The occupation of 5b₂ in H₂Br⁺ from energy bounds alone

H₂Br⁺ lies in the yz plane, with z pointing from Br along the bisector of its two equal bonds. It has Br–H = 1.45 Å and ∠HBrH = 93°. Ĥ is the Coulomb Hamiltonian of 8 electrons (28 more are frozen) in 6 orbitals: 8a₁² 4b₂² 9a₁² 4b₁² of Hartree–Fock (RHF) in cc-pVDZ, and the 2 virtual combinations closest to the STO-3G space. Its rounded integrals define a finite-basis problem, not the continuum one. Energies are in mEh, with totals counted from E(RHF) = −2573.193 Eh. The Fock levels are 8a₁ −1392 (83% on Br), 4b₂ −926 (57% on Br), 9a₁ −861 (79% on Br), 4b₁ −753 (100% on Br), 5b₂ −44 (57% on H) and 10a₁ 24 (63% on H). Percentages are uncertified weights of orbitals on sets of like atoms and, below, of vectors in excitations i → a of the RHF determinant (only the largest are listed).

ψ is the lowest of 37 ¹A₁ states (in C₂v), and A is the occupation of 5b₂, the number of electrons in that orbital. Operators are projected on these states. Enclose ⟨A⟩ in ψ from the concavity of the lowest energy of Ĥ + λA, using a sharp floor under the second level and these trial states, found anew at each λ in fixed orbitals: Ritz vectors in the Hartree–Fock determinant's Krylov spaces. Bounds are rounded outwards. Widths are taken from the printed bounds; other table entries, intermediate steps and diagnostics use unrounded values.

As exceptions, the worked example's bounds on ⟨A⟩, its δ, each λ* and ratios quoted in the text come from the printed numbers. The Ritz bound U is rounded up, and Temple's L down.

The RHF value is 0. A's spectrum lies between A₋ = 0 and A₊ = 2. With ψ as a trial state, the lowest ¹A₁ level of Ĥ + λA obeys E₀(λ) ≤ E₀(0) + λ⟨A⟩. So ⟨A⟩ is enclosed by a Ritz bound U ≥ E₀(0) and Temple's L = E − σ²/(β − E) ≤ E₀(±λ), where E and σ are a trial state's mean energy and spread. β is the second level (at λ = 0, 59% 9a₁ → 10a₁) rounded down, and is proved by an untimed Cholesky factorization after lifting the lowest state. λ is in mEh.

Krylov 4 (4 functions) has U = −33.028. At λ = 100, L = −30.3574 − 10.839²/(534 + 30.3574) ≈ −30.566, so ⟨A⟩ ≥ (−30.566 + 33.028)/100 ≈ 0.024. At λ = −50, L = −34.6602 − 13.118²/(478 + 34.6602) ≈ −34.996, so ⟨A⟩ ≤ (−33.028 + 34.996)/50 ≈ 0.040.
λ | E | σ | β | L | ⟨A⟩
−200 | −41.527 | 19.9 | 347 | −42.551 | ≤ 0.048
−100 | −36.561 | 14.8 | 442 | −37.018 | ≤ 0.040
−50 | −34.660 | 13.1 | 478 | −34.996 | ≤ 0.040
−20 | −33.653 | 12.4 | 495 | −33.942 | ≤ 0.046
−10 | −33.336 | 12.1 | 500 | −33.613 | ≤ 0.059
0 | −33.028 | 11.9 | 504 | −33.294 | –
20 | −32.437 | 11.6 | 512 | −32.685 | ≥ 0.017
50 | −31.608 | 11.2 | 522 | −31.835 | ≥ 0.023
100 | −30.357 | 10.8 | 534 | −30.566 | ≥ 0.024
200 | −28.252 | 10.8 | 548 | −28.455 | ≥ 0.022
500 | −23.914 | 11.7 | 565 | −24.146 | ≥ 0.017

Summed over excited states, the uncertified curvature −E₀″(0) is χ = 2×0.0319²/663 (60% 4b₂ → 5b₂) + 2×0.168²/1058 (30% 9a₁² → 5b₂²) + 2×0.0643²/1211 (36% 4b₂ 9a₁ → 5b₂ 10a₁) + 2×0.0786²/1254 (31% 4b₂² → 5b₂²) + … ≈ 8.65×10⁻⁵. If the uncertainty δ = U − L(0) = 0.266 and χ stayed constant, ±λ would give a width of 2δ/λ + χλ, which is least, 0.014, at λ* = √(0.532/(8.65×10⁻⁵)) ≈ 78. Of the actual 0.016, rounding aside, about 41% comes from curvature, 34% from the errors of L and the rest from the error of U. Upper bounds E cannot replace L: doing so at λ = ±5 would claim [0.030157, 0.030578], and miss the true 0.030667.

For each trial space, trying round λ in a range set by λ*, the excitation gap and A's spread, and with the width in units of 0.0307, the distance from RHF's 0 to the uncertified true 0.0307:
trial | dimension | ms each | δ | λ* | best λ tried | lower | upper | width
RHF | 1 | <0.1 | 83 | 1400 | 2000, −200 | A₋ | 0.60 | 20
Krylov 2 | 2 | <0.1 | 9.0 | 460 | 1000, −200 | 0.00 | 0.14 | 4.6
Krylov 4 | 4 | 0.2 | 0.27 | 78 | 100, −50 | 0.024 | 0.040 | 0.52
Krylov 6 | 6 | 0.3 | 0.0079 | 14 | ±10 | 0.0294 | 0.0320 | 0.085
Krylov 8 | 8 | 0.3 | 0.00026 | 2.5 | ±2 | 0.03044 | 0.03089 | 0.015

From Krylov 4 to Krylov 8, δ shrinks 1000-fold and the width 36-fold. The largest changes of occupation from RHF are 8a₁ −0.004, 4b₂ −0.029, 9a₁ −0.021, 5b₂ +0.031 and 10a₁ +0.024 (uncertified).

Varying Br–H, with new orbitals but λ kept near its best value above, Krylov 8 gives:
Br–H | RHF value | β − U | δ | λ | lower | upper
1.30 Å | 0 | 647 | 8.3×10⁻⁵ | ±2 | 0.02215 | 0.02235
1.45 Å | 0 | 537 | 0.00026 | ±2 | 0.03044 | 0.03089
1.70 Å | 0 | 391 | 0.0016 | ±5 | 0.0516 | 0.0533
2.00 Å | 0 | 266 | 0.0063 | ±5 | 0.0908 | 0.0957
2.30 Å | 0 | 184 | 0.046 | ±10 | 0.140 | 0.160

So ⟨A⟩ rises at each step from 1.30 Å to 2.30 Å.